Temple's bound for H₅⁴⁺ as a piece of the triangular lattice

Nuclei 1–5, each of charge 1, are fixed in the xy plane at (0,2), (1,1), (2,0), (3,1) and (4,2), with x in units of 2 and y in units of 2√3. An electron in ℝ³, at distances r₁, …, r₅ from them, has H = −½Δ − 1/r₁ − … − 1/r₅ in atomic units. We enclose its ground energy E from a trial function's mean ⟨H⟩ and variance σ².

Bounds are rounded outwards (lower ones down, upper ones up), and gaps come from the printed numbers. Each basis's ⟨H⟩ and Eckart's numerator are rounded up, and ρ and Eckart's denominator down.

The point group C₂v makes the sites within {1,5} and {2,4} equivalent. The distances, which the sums use unrounded, are
site | to 1 | to 2 | to 3 | to 4 | to 5 | others' charge/distance, summed | ⟨H⟩ in its 1s orbital
1 | 0 | 4 | 8 | 6.93 | 8 | 0.644 | −1.14
2 | 4 | 0 | 4 | 4 | 6.93 | 0.894 | −1.39
3 | 8 | 4 | 0 | 4 | 8 | 0.750 | −1.25

The ground state has no node, so the group leaves it unchanged, and all trial functions below are invariant too. If ρ is at most the next level of that symmetry, then ⟨(H−E)(H−ρ)⟩ ≥ 0, so E ≥ ⟨H⟩ − σ²/(ρ − ⟨H⟩) once ⟨H⟩ < ρ. Birman–Schwinger with N Sturmian shells on each of the 5 sites and a bounded tail certifies these floors under the first three such levels:
N | lowest | second | third | time
2 | −2.73 | −2.73 | −2.73 | 20 ms
4 | −1.70 | −1.65 | −1.64 | 20 ms
6 | −1.52 | −1.38 | −1.32 | 40 ms
8 | −1.49 | −1.30 | −1.21 | 0.1 s
12 | −1.47 | −1.26 | −1.17 | 1.0 s
14 | −1.463 | −1.252 | −1.157 | 2.6 s
So take ρ = −1.26.

As a first trial function u, add up
e^(−0.4rᵢ²) + e^(−2.5rᵢ²) for i = 1,5;
2e^(−0.08rᵢ²) + 10e^(−0.4rᵢ²) + 8e^(−2.5rᵢ²) for i = 2,4;
4e^(−0.4r₃²) + 3e^(−2.5r₃²).
With T = −½Δ and V = T − H, normalized u has ⟨T⟩ = 0.368, ⟨V⟩ = 1.798, ‖Tu‖² = 0.620, 2⟨Tu,Vu⟩ = 2.346 and ⟨V²⟩ = 3.984. So ⟨H⟩ is in [−1.431, −1.430] and σ² = ‖Hu‖² − ⟨H⟩² ≈ 0.620 − 2.346 + 3.984 − 2.045, from unrounded integrals, is at most 0.213, which gives E ≥ −1.431 − 0.213/0.17 ≥ −2.69.

Now give each site Gaussians with exponents 0.02×2.5ʲ, j = 0–31 for s, 1–10 for p, 1–6 for d and 2–4 for f, and keep their combinations of that symmetry; the interval integrals take 5.7 s. Temple uses the Ritz vector, and Lehmann's bound is Temple's maximized over the basis, which grows in j or in angular momentum, whichever gives the smaller σ². The split is the percentage of σ² within 0.12 of a site, from 0.12 to 1.2, and beyond 1.2 (uncertified).
basis | size | ⟨H⟩ | σ² ≤ | split | Temple | Lehmann | its gap/(−E)
s, j≤3 | 12 | −1.395 | 0.236 | 34/53/13 | −3.15 | −2.88 | 102%
s, j≤6 | 21 | −1.442 | 0.186 | 81/14/5 | −2.47 | −2.23 | 54%
s, j≤10 | 33 | −1.444 | 0.0465 | 76/5/19 | −1.70 | −1.68 | 16%
s, j≤15 | 48 | −1.4444 | 0.0145 | 26/13/61 | −1.524 | −1.518 | 5.0%
sp, j≤15 | 98 | −1.4571 | 0.00580 | 62/8/30 | −1.487 | −1.484 | 1.8%
sp, j≤20 | 113 | −1.4571 | 0.00275 | 19/17/64 | −1.472 | −1.468 | 0.75%
spd, j≤20 | 161 | −1.45823 | 0.000526 | 73/6/21 | −1.4609 | −1.4606 | 0.16%
spd, j≤25 | 176 | −1.458234 | 0.000195 | 27/16/57 | −1.45922 | −1.45898 | 0.051%
spdf, j≤25 | 206 | −1.458271 | 6.80×10⁻⁵ | 62/12/26 | −1.45862 | −1.45854 | 0.018%
spdf, j≤31 | 224 | −1.4582715 | 3.48×10⁻⁵ | 25/24/51 | −1.458448 | −1.458370 | 0.0068%
In the last row Temple's bound is 3.48×10⁻⁵/0.198 ≈ 0.00018 under ⟨H⟩, and beats the Sturmian floor −1.463.

Raising the top exponent from 4.9 to 191 divides σ² by 4.0 and lifts Temple's bound by 0.77, while the unrounded ⟨H⟩ moves by 0.002. A missing cusp costs variance in proportion to (charge × ψ)² at the site. The best ψ has |ψ| = 0.033 at {1,5}, |ψ| = 0.35 at {2,4} and |ψ| = 0.13 at {3}, which, counting every site, predicts shares of 1%, 93% and 6%; within 0.12 of the sites, the row s, j≤6 has 1%, 93% and 6%.

Leaving out some of the 224 functions moves the two unrounded bounds as follows:
left out | ⟨H⟩ rises by | Lehmann falls by
j>10 | 6.8×10⁻⁶ | 0.15
exponents up to 0.05 | 3.1×10⁻⁶ | 2.2×10⁻⁵
p | 0.0027 | 0.013
d | 0.00089 | 0.0061
f | 3.7×10⁻⁵ | 0.00044
those on {1,5} | 0.00063 | 0.0011
those on {2,4} | 0.092 | 0.23
those on {3} | 0.0045 | 0.0028

The second level's floor from N = 4, −1.65, is under E itself and can't serve as ρ. With ρ = −1.38 from N = 6, Temple's last gap would be 0.00044 in place of 0.00018. Ignoring symmetry, ρ couldn't exceed the first excited level, about −1.343 (uncertified), which would widen the gap at least 1.7-fold. Lehmann's method with two levels under ρ = −1.16 gives E ≥ −1.458337. Its floor for the second level of this symmetry, with the second Ritz value, puts that level in [−1.24322, −1.24306], which is [0.21505, 0.21528] above E. By Eckart's inequality, at most (⟨H⟩ − E)/(ρ − E) ≤ 6.6×10⁻⁵/0.198 ≤ 0.00034 of the last Ritz vector's squared norm lies outside the true state. Altogether −1.458337 ≤ E ≤ −1.4582715.